Casimir bounds for a Heisenberg magnet in a field on an open ladder of four rungs

Site i has spin sᵢ and spin vector Sᵢ (ħ = 1). Enclose the lowest eigenvalue E₀ of
  (a) H = S₁·S₂ + 2S₁·S₃ + 2S₂·S₄ + 3S₃·S₄ + 3S₃·S₅ + 3S₄·S₆ + 3S₅·S₆ + 2S₅·S₇ + 2S₆·S₈ + S₇·S₈ − 15Σᵢ Sᵢᶻ, with all spins 3/2
  (b) H = S₁·S₂ + 2S₁·S₃ + 2S₂·S₄ + S₃·S₄ + 2S₃·S₅ + 2S₄·S₆ + S₅·S₆ + 2S₅·S₇ + 2S₆·S₈ + S₇·S₈ − 6Σᵢ Sᵢᶻ, with all spins 1

Bounds are rounded outwards (lower ones down, upper ones up). Percentages come from the rounded numbers as printed.

(a) Giving each term its own lowest eigenvalue, E₀ ≥ −525/2. Larger blocks can do better, and the addition of angular momenta solves some of them.

Two groups of sites whose spins add up to p and q have, at total spin S, a scalar product of at least [S(S+1) − p(p+1) − q(q+1)]/2. When a block's field μ equals one of its allowed values of S, S(S+1)/2 − μS is least there. Allowing single bonds to take shares of the field, write H as the sum of the left sides in
  2(−S₁·S₂) ≥ −9/2
  2(−S₇·S₈) ≥ −9/2
  3[S₁·S₂ − 3(S₁ + S₂)ᶻ] ≥ 3[(12 − 2·(15/4))/2 − 9] = −81/4
  2[S₁·S₃ − 3(S₁ + S₃)ᶻ] ≥ 2[(12 − 2·(15/4))/2 − 9] = −27/2
  2[S₂·S₄ − 3(S₂ + S₄)ᶻ] ≥ −27/2
  3[S₃·S₄ − 2(S₃ + S₄)ᶻ] ≥ 3[(6 − 2·(15/4))/2 − 4] = −57/4
  3[S₃·S₅ − (S₃ + S₅)ᶻ] ≥ 3[(2 − 2·(15/4))/2 − 1] = −45/4
  3[S₄·S₆ − (S₄ + S₆)ᶻ] ≥ −45/4
  3[S₅·S₆ − 2(S₅ + S₆)ᶻ] ≥ −57/4
  2[S₅·S₇ − 3(S₅ + S₇)ᶻ] ≥ −27/2
  2[S₆·S₈ − 3(S₆ + S₈)ᶻ] ≥ −27/2
  3[S₇·S₈ − 3(S₇ + S₈)ᶻ] ≥ −81/4
The shared terms add up: −2 + 3 = 1 for S₁·S₂, S₇·S₈; −3·3 − 2·3 = −15 for S₁ᶻ, S₂ᶻ; −2·3 − 3·2 − 3 = −15 for S₃ᶻ, S₄ᶻ; −3 − 3·2 − 2·3 = −15 for S₅ᶻ, S₆ᶻ; −2·3 − 3·3 = −15 for S₇ᶻ, S₈ᶻ. So E₀ ≥ −309/2 = −154.5. Allowing stars (a site with some of its neighbours) gains nothing.

Allowing bipartite blocks (two groups with every bond between them), write H as the sum of the left sides in
  2(−S₁·S₂) ≥ −9/2
  2(−S₇·S₈) ≥ −9/2
  3[S₁·S₂ − 3(S₁ + S₂)ᶻ] ≥ −81/4
  2[S₁·S₃ − 3(S₁ + S₃)ᶻ] ≥ −27/2
  2[S₂·S₄ − 3(S₂ + S₄)ᶻ] ≥ −27/2
  2[S₅·S₇ − 3(S₅ + S₇)ᶻ] ≥ −27/2
  2[S₆·S₈ − 3(S₆ + S₈)ᶻ] ≥ −27/2
  3[S₇·S₈ − 3(S₇ + S₈)ᶻ] ≥ −81/4
  3[(S₃ + S₆)·(S₄ + S₅) − 3(S₃ + S₄ + S₅ + S₆)ᶻ] ≥ 3[(12 − 2·12)/2 − 9] = −45
Here −2 + 3 = 1 for S₁·S₂, S₇·S₈; −3·3 − 2·3 = −15 for S₁ᶻ, S₂ᶻ; −2·3 − 3·3 = −15 for S₃ᶻ, S₄ᶻ, S₅ᶻ, S₇ᶻ, S₆ᶻ, S₈ᶻ. So E₀ ≥ −297/2 = −148.5.

For an upper bound, take the state with
  S₄ + S₅ (spin 3) and S₃ + S₆ (spin 3) coupled to spin 3 up, with scalar product −6 and ⟨S₃ᶻ⟩ = ⟨S₄ᶻ⟩ = ⟨S₅ᶻ⟩ = ⟨S₆ᶻ⟩ = 3/4
  S₁ᶻ = S₂ᶻ = S₇ᶻ = S₈ᶻ = 3/2
In a group of sites at its largest spin p, Sᵢ acts as sᵢ/p times the group's spin, and an inner bond gives sᵢsⱼ. The moments follow from a rule: if spins p and q are coupled to total spin S with Sᶻ = S, the first has the mean z component [S(S+1) + p(p+1) − q(q+1)]/(2S + 2). A bond between separate factors of the state gives ⟨Sᵢᶻ⟩⟨Sⱼᶻ⟩. This gives ⟨H⟩ = (3/2)·(3/2) + 2·(3/2)·(3/4) + 2·(3/2)·(3/4) + 3·(−3/2) + 3·(−3/2) + 3·(−3/2) + 3·(−3/2) + 2·(3/4)·(3/2) + 2·(3/4)·(3/2) + (3/2)·(3/2) − 15·9 = −279/2 = −139.5.

Hence −148.5 ≤ E₀ ≤ −139.5, a gap of 6.5% of the trial energy's depth below the spectrum's mean (at 0).

(b) Term by term, E₀ ≥ −80.

If the spins of two groups of sites add up to p ≥ q, the scalar product of their spin vectors is at least −q(p + 1). Allowing single bonds to take shares of the field, write H as the sum of the left sides in
  S₁·S₂ − 2(S₁ + S₂)ᶻ ≥ (6 − 2·2)/2 − 4 = −3
  2[S₁·S₃ − 2(S₁ + S₃)ᶻ] ≥ 2[(6 − 2·2)/2 − 4] = −6
  2[S₂·S₄ − 2(S₂ + S₄)ᶻ] ≥ −6
  S₃·S₄ ≥ −1·2 = −2
  2[S₃·S₅ − (S₃ + S₅)ᶻ] ≥ 2[(2 − 2·2)/2 − 1] = −4
  2[S₄·S₆ − (S₄ + S₆)ᶻ] ≥ −4
  S₅·S₆ ≥ −2
  2[S₅·S₇ − 2(S₅ + S₇)ᶻ] ≥ −6
  2[S₆·S₈ − 2(S₆ + S₈)ᶻ] ≥ −6
  S₇·S₈ − 2(S₇ + S₈)ᶻ ≥ −3
Here −1·2 − 2·2 = −6 for S₁ᶻ, S₂ᶻ; −2·2 − 2 = −6 for S₃ᶻ, S₄ᶻ; −2 − 2·2 = −6 for S₅ᶻ, S₆ᶻ; −2·2 − 1·2 = −6 for S₇ᶻ, S₈ᶻ. So E₀ ≥ −42.

Allowing stars, write H as the sum of the left sides in
  S₁·S₂ − 2(S₁ + S₂)ᶻ ≥ −3
  S₁·S₃ − 2(S₁ + S₃)ᶻ ≥ −3
  2[S₂·S₄ − 2(S₂ + S₄)ᶻ] ≥ −6
  S₆·S₈ − 2(S₆ + S₈)ᶻ ≥ −3
  S₇·S₈ − 2(S₇ + S₈)ᶻ ≥ −3
  S₃·(S₁ + S₅) − 2(S₁ + S₃ + S₅)ᶻ ≥ (6 − 2 − 6)/2 − 4 = −5
  S₄·(S₃ + S₆) ≥ −1·3 = −3
  S₅·(S₃ + S₇) − 2(S₃ + S₅ + S₇)ᶻ ≥ −5
  S₅·(S₆ + S₇) − 2(S₅ + S₆ + S₇)ᶻ ≥ −5
  S₆·(S₄ + S₈) − 2(S₄ + S₆ + S₈)ᶻ ≥ −5
Here −1·2 − 1·2 − 1·2 = −6 for S₁ᶻ, S₃ᶻ, S₆ᶻ, S₈ᶻ, S₇ᶻ, S₅ᶻ; −1·2 − 2·2 = −6 for S₂ᶻ; 1 + 1 = 2 for S₁·S₃, S₆·S₈, S₃·S₅, S₄·S₆, S₅·S₇; −2·2 − 1·2 = −6 for S₄ᶻ. So E₀ ≥ −41.

Allowing bipartite blocks, write H as the sum of the left sides in
  S₁·S₂ − 2(S₁ + S₂)ᶻ ≥ −3
  (3/2)[S₁·S₃ − 2(S₁ + S₃)ᶻ] ≥ (3/2)[(6 − 2·2)/2 − 4] = −9/2
  (3/2)[S₂·S₄ − 2(S₂ + S₄)ᶻ] ≥ −9/2
  (3/2)[S₅·S₇ − 2(S₅ + S₇)ᶻ] ≥ −9/2
  (3/2)[S₆·S₈ − 2(S₆ + S₈)ᶻ] ≥ −9/2
  S₇·S₈ − 2(S₇ + S₈)ᶻ ≥ −3
  (1/2)[S₃·(S₁ + S₅) − 2(S₁ + S₃ + S₅)ᶻ] ≥ (1/2)[(6 − 2 − 6)/2 − 4] = −5/2
  (1/2)[S₄·(S₂ + S₆) − 2(S₂ + S₄ + S₆)ᶻ] ≥ −5/2
  (1/2)[S₅·(S₃ + S₇) − 2(S₃ + S₅ + S₇)ᶻ] ≥ −5/2
  (1/2)[S₆·(S₄ + S₈) − 2(S₄ + S₆ + S₈)ᶻ] ≥ −5/2
  (S₃ + S₆)·(S₄ + S₅) − (S₃ + S₄ + S₅ + S₆)ᶻ ≥ (2 − 2·6)/2 − 1 = −6
Here −1·2 − (3/2)·2 − (1/2)·2 = −6 for S₁ᶻ, S₂ᶻ; 3/2 + 1/2 = 2 for S₁·S₃, S₂·S₄, S₅·S₇, S₆·S₈; −(3/2)·2 − (1/2)·2 − (1/2)·2 − 1 = −6 for S₃ᶻ, S₄ᶻ, S₅ᶻ, S₆ᶻ; −(3/2)·2 − 1·2 − (1/2)·2 = −6 for S₇ᶻ, S₈ᶻ; 1/2 + 1/2 + 1 = 2 for S₃·S₅, S₄·S₆. So E₀ ≥ −40.

For an upper bound, take coherent spins in a plane that contains the field, with sites 1 to 8 at 330°, 30°, 60°, 300°, 300°, 60°, 30°, 330° from the field. Each bond gives its coupling times sᵢsⱼ times a cosine, and each site its field term with sᵢ times a cosine. Leaving out any zeros, ⟨H⟩ = 1/2 − 1/2 + 2·(−1/2) + 2·(−1/2) − 1/2 + 1/2 − 6·(√3/2) − 6·(√3/2) − 6·(1/2) − 6·(1/2) − 6·(1/2) − 6·(1/2) − 6·(√3/2) − 6·(√3/2) = −14 − 12√3 ≤ −34.7846.

Hence −40 ≤ E₀ ≤ −34.7846, a gap of 15% of the trial energy's depth below the spectrum's mean (at 0). Numerically (uncertified) E₀ ≈ −36.7443, so the lower bound has 62% of the slack.